A parabolic quantum dot with Dresselhaus coupling in a magnetic field

An electron in the continuum plane has H = ½π² + 1.125r² + (1/3)(σ_xπ_x − σ_yπ_y) + ½σ_z, with π = p + 2(−y, x) for a field B = 4, Pauli matrices σ and ħ = m = e = 1. Enclose E, the lowest level with J = L_z − σ_z/2 = 1/2.

Bounds, including intermediate ones, are rounded outwards (lower ones down, upper ones up). Relative gaps and percentages come from the printed numbers.

The Fock–Darwin frequencies are Ω = √(2.25 + 4) = 2.5 and Ω ± B/2 = 4.5 and 0.5. With n₊ and n₋ circular quanta, L_z = n₊ − n₋ and the energy is 2.5 + 4.5n₊ + ½n₋ + ½σ_z. The coupling raises n₊ while turning ↓ to ↑, with the squared element (1/3·4.5)²(n₊ + 1)/2.5 = 0.9(n₊ + 1), and raises n₋ while turning ↑ to ↓, with (1/90)(n₋ + 1). The sector is a chain with energies aᵢ and bonds bᵢ from i to i + 1:
i | n₊, n₋, spin | aᵢ | bᵢ²
0 | 0, 0, ↓ | 2 | 0.9
1 | 1, 0, ↑ | 7.5 | 1/90
2 | 1, 1, ↓ | 7 | 1.8
3 | 2, 1, ↑ | 12.5 | 1/45
4 | 2, 2, ↓ | 12 | 2.7
5 | 3, 2, ↑ | 17.5 | 1/30

Read as a gauge field, the coupling costs 1/9, and the diamagnetic inequality gives H ≥ 1.5 − 1/9 − 0.5 = 8/9. Completing a square on each mode instead leaves 2.5 − 0.5 − 0.2 for ↓ and 2.5 + 0.5 − 1/45 for ↑, so H ≥ 1.8.

Cutting the chain gives upper bounds. For lower bounds, Cauchy–Schwarz trades each bond b of the tail for shifts −w and −b²/w of its two sites. If the tail then stays above ε, there are at most as many levels below ε as negative pivots dᵢ = aᵢ − ε − bᵢ²/dᵢ₊₁.

Keep 3 sites, with w alternating between 0.18 and 0.0023 from b₂ on. Site 3 becomes 12.5 − 0.0023 − 1.8/0.18 ≥ 2.4977000, and site 4 becomes 12 − 0.18 − (1/45)/0.0023 ≥ 2.1581642. Every two sites these rise by 0 and 0.17. At ε = 1.8409013:
  d₂ = 5.1590987 − 0.18 ≈ 4.9791
  d₁ = 5.6590987 − (1/90)/4.9791 ≈ 5.65686715
  d₀ = 0.1590987 − 0.9/5.65686715 ≈ 0.000000037
With no negative pivots, E ≥ 1.8409013. The plain cut at ε = 1.8409035 has
  d₂ = 5.1590965
  d₁ = 5.6590965 − (1/90)/5.1591 ≈ 5.6569428
  d₀ = 0.1590965 − 0.9/5.6569428 ≈ −0.000000035
With one negative pivot, E ≤ 1.8409035.

Keep 4 sites, with w alternating between 0.0023 and 0.18 from b₃ on. Site 4 becomes 12 − 0.18 − (1/45)/0.0023 ≥ 2.15816425120, and site 5 becomes 17.5 − 0.0023 − 2.7/0.18 ≥ 2.49770000000. Every two sites these rise by 0.17 and 0. At ε = 1.84090147173:
  d₃ = 10.65909852827 − 0.0023 ≈ 10.65679853
  d₂ = 5.15909852827 − 1.8/10.65679853 ≈ 4.990192267
  d₁ = 5.65909852827 − (1/90)/4.990192267 ≈ 5.656871938488
  d₀ = 0.15909852827 − 0.9/5.656871938488 ≈ 0.0000000000045
With no negative pivots, E ≥ 1.84090147173. The plain cut at ε = 1.84090147219 has
  d₃ = 10.65909852781
  d₂ = 5.15909852781 − 1.8/10.6591 ≈ 4.9902287
  d₁ = 5.65909852781 − (1/90)/4.9902287 ≈ 5.6568719543
  d₀ = 0.15909852781 − 0.9/5.6568719543 ≈ −0.000000000011
With one negative pivot, E ≤ 1.84090147219.

In exact arithmetic, with gaps relative to the oscillator energy 2.5:
sites | first w | lower | upper | relative gap | seconds
1 | 0.18 | 1.81 | 2.01 | 0.080 | 0.03
2 | 0.0023 | 1.840899 | 1.840963 | 2.6e-5 | 0.04
3 | 0.18 | 1.8409013 | 1.8409035 | 8.8e-7 | 0.04
4 | 0.0023 | 1.84090147173 | 1.84090147219 | 1.8e-10 | 0.04

The eigenstate's weights on sites 0 to 3 are about 0.9726, 0.0273, 1.2e-5 and 1.9e-7 (uncertified). They give ⟨σ_z⟩ ≈ −0.945. Second-order perturbation theory from site 0 gives 2 − 0.9/5.5 ≈ 1.83636, which is below the best lower bound by 0.18% of 2.5.

The lowest level at six values of J:
J | without the coupling | lower | upper
3/2 | 6.5 | 6.19006 | 6.19007
1/2 | 2 | 1.84090 | 1.84091
−1/2 | 2.5 | 2.32483 | 2.32484
−3/2 | 3 | 2.80947 | 2.80948
−5/2 | 3.5 | 3.29474 | 3.29475
−7/2 | 4 | 3.78056 | 3.78057
Of these, J = 1/2 is the lowest. Any other J has n₊ ≥ 2 or n₋ ≥ 4, so its quanta carry at least 2. Completing squares with a share 0.3 of that energy absorbs the coupling, and leaves at least 2.5 + 0.7·2 + min(−0.5 − 0.2/0.3, 0.5 − (1/45)/0.3) ≥ 2.733, so J = 1/2 is the ground state.